Exactly solvable pieces for the mixed-spin (1, 3/2) Heisenberg model on a planar tiling (4³; 4⁴; 4⁸), J = (1, 1/2)

Spins 1 (A and C sites) and 3/2 (B sites) sit on an infinite planar tiling with the polygons (4³; 4⁴; 4⁸) around its vertices. Its 2D cell has six sites (A, B, C1 to C4), and C1(1,0) is C1 shifted by (1,0) cells. Each cell's twelve bonds form two symmetry classes:
class 1, J₁ = 1: A–C1, A–C1(1,0), A–C2, A–C2(0,1), A–C3, A–C3(1,0), A–C4, A–C4(0,1) (making a connected net)
class 2, J₂ = 1/2: B–C1, B–C2, B–C3(0,−1), B–C4(−1,0) (making four-arm stars)
H = Σ J Sᵢ·Sⱼ counts each bond once, with ħ = 1. Bound the ground-state energy per site, e.

Decimal bounds are rounded outwards (lower ones down, upper ones up). Gaps and percentages come from the printed numbers.

Let cₖ be the mean of ⟨S·S⟩ over class k. The classes have 4/3 and 2/3 bonds per site, so e = (4/3)c₁ + (1/3)c₂. An operator inequality on a small piece, averaged over its symmetry copies, constrains c₁ and c₂ in any state. Minimizing e under such constraints gives a lower bound. A piece's sites are numbered as listed, and a sum of spins shares its letter with its quantum number.

Single bonds allow −2 ≤ c₁ ≤ 1 for spins 1 and 1 and −5/2 ≤ c₂ ≤ 3/2 for spins 1 and 3/2, so e ≥ −7/2, with the optimum c = (−2, −5/2).

Stars.
(a) On the four-arm star {B, C1, C2, C3(0,−1), C4(−1,0)}, K = S₂+S₃+S₄+S₅ and T = S₁+K give S₁·K = (1/2)T(T+1) − (1/2)K(K+1) − 15/8, with minimum −15/2 at (K, T) = (4, 5/2) (next −6 at (3, 3/2), then −9/2 at (2, 1/2)). Its four bonds of class 2 give 4c₂ ≥ −15/2, which the last optimum's −10 violates.
(b) On the eight-arm star {A, C1, C2, C3, C4, C1(1,0), C2(0,1), C3(1,0), C4(0,1)}, K = S₂+…+S₉ and T = S₁+K give S₁·K = (1/2)T(T+1) − (1/2)K(K+1) − 1, with minimum −9 at (K, T) = (8, 7) (next −8 at (7, 6), then −7 at (6, 5)). Its eight bonds of class 1 give 8c₁ ≥ −9, which the last optimum's −16 violates.
By (a) and (b), e = (1/12)(4c₂) + (1/6)(8c₁) ≥ −5/8 − 3/2 = −17/8, now at c = (−9/8, −15/8).

Complete multipartite pieces.
(c) On the square {C1, C2, A, B} (opposite corners first), K = S₁+S₂, L = S₃+S₄ and T = K+L give K·L = (1/2)T(T+1) − (1/2)L(L+1) − (1/2)K(K+1), with minimum −7 at (K, L, T) = (2, 5/2, 1/2) (next −11/2 at (2, 5/2, 3/2)). Its bonds 1–3, 2–3 (class 1) and 1–4, 2–4 (class 2) give 2c₁ + 2c₂ ≥ −7, which the last optimum's −6 satisfies.
They gain nothing, as c = (−9/8, −15/8) still satisfies both inequalities kept for these pieces. The other is 4c₁ ≥ −6, from equal weights on the square {A, A(1,0), C1(1,0), C3(1,0)} (opposite corners first).

Trial states give upper bounds.
Put C1, C2, C3 and C4 down and A and B up in every cell. Then 8 of 8 and 4 of 4 bonds are antiparallel, so c = (−1, −3/2) and e ≤ −11/6 < −1.8333.
On each antiparallel bond, with i up and j down, now apply exp(−2iθ SˣᵢSʸⱼ), and write s = sin θ, u = cos θ. These gates commute, and a partner of spin S shortens a site's mean spin by u^(2S). Summing 2S over a site's partners gives m = 16 (A), 8 (B) and 7 (C1, C2, C3, C4). With g = uᵐ⁻¹, a gated bond's ⟨S·S⟩ is multiplied by gᵢgⱼ + s(gᵢ + gⱼ):
  c₁ = −u²¹ − su⁶ − su¹⁵
  c₂ = −(3/2)u¹³ − (3/2)su⁶ − (3/2)su⁷
At s = 0.1, c ≈ (−1.0896, −1.6955) and e ≤ −2.0179.

Each row keeps the pieces above it, except in the last column. Gaps run from the exact fractions above to the −2.0179 of the gated state, relative to its magnitude.
pieces added | inequalities kept for these pieces (the strongest for each left side) | e ≥ | gap | e ≥ from these and single bonds
single bonds | 4 | −3.5000 | 73% | −3.5000
stars | 4 | −2.1250 | 5.3% | −2.1250
complete multipartite pieces | 2 | −2.1250 | 5.3% | −2.6667
The last column also rests on:
  for complete multipartite pieces, e = (1/6)(2c₁ + 2c₂) + (1/4)(4c₁) ≥ −7/6 − 3/2 = −8/3
Of the inequalities kept in all rows together, two aren't printed above, as no bound in the table needs them.

So −2.1250 ≤ e ≤ −2.0179. The gated state leaves slack 0.7180 in (a) and 0.2832 in (b). Multiplied by 1/12 and 1/6, that is 56% and 44% of the gap of 0.1071. With e ≤ −2.0179, single bonds and the lettered inequalities force −1.125 ≤ c₁ ≤ −1.044; −1.875 ≤ c₂ ≤ −1.553. Separable pairs have c₁ ≥ −1 and c₂ ≥ −3/2, so there are entangled bonds in classes 1 and 2.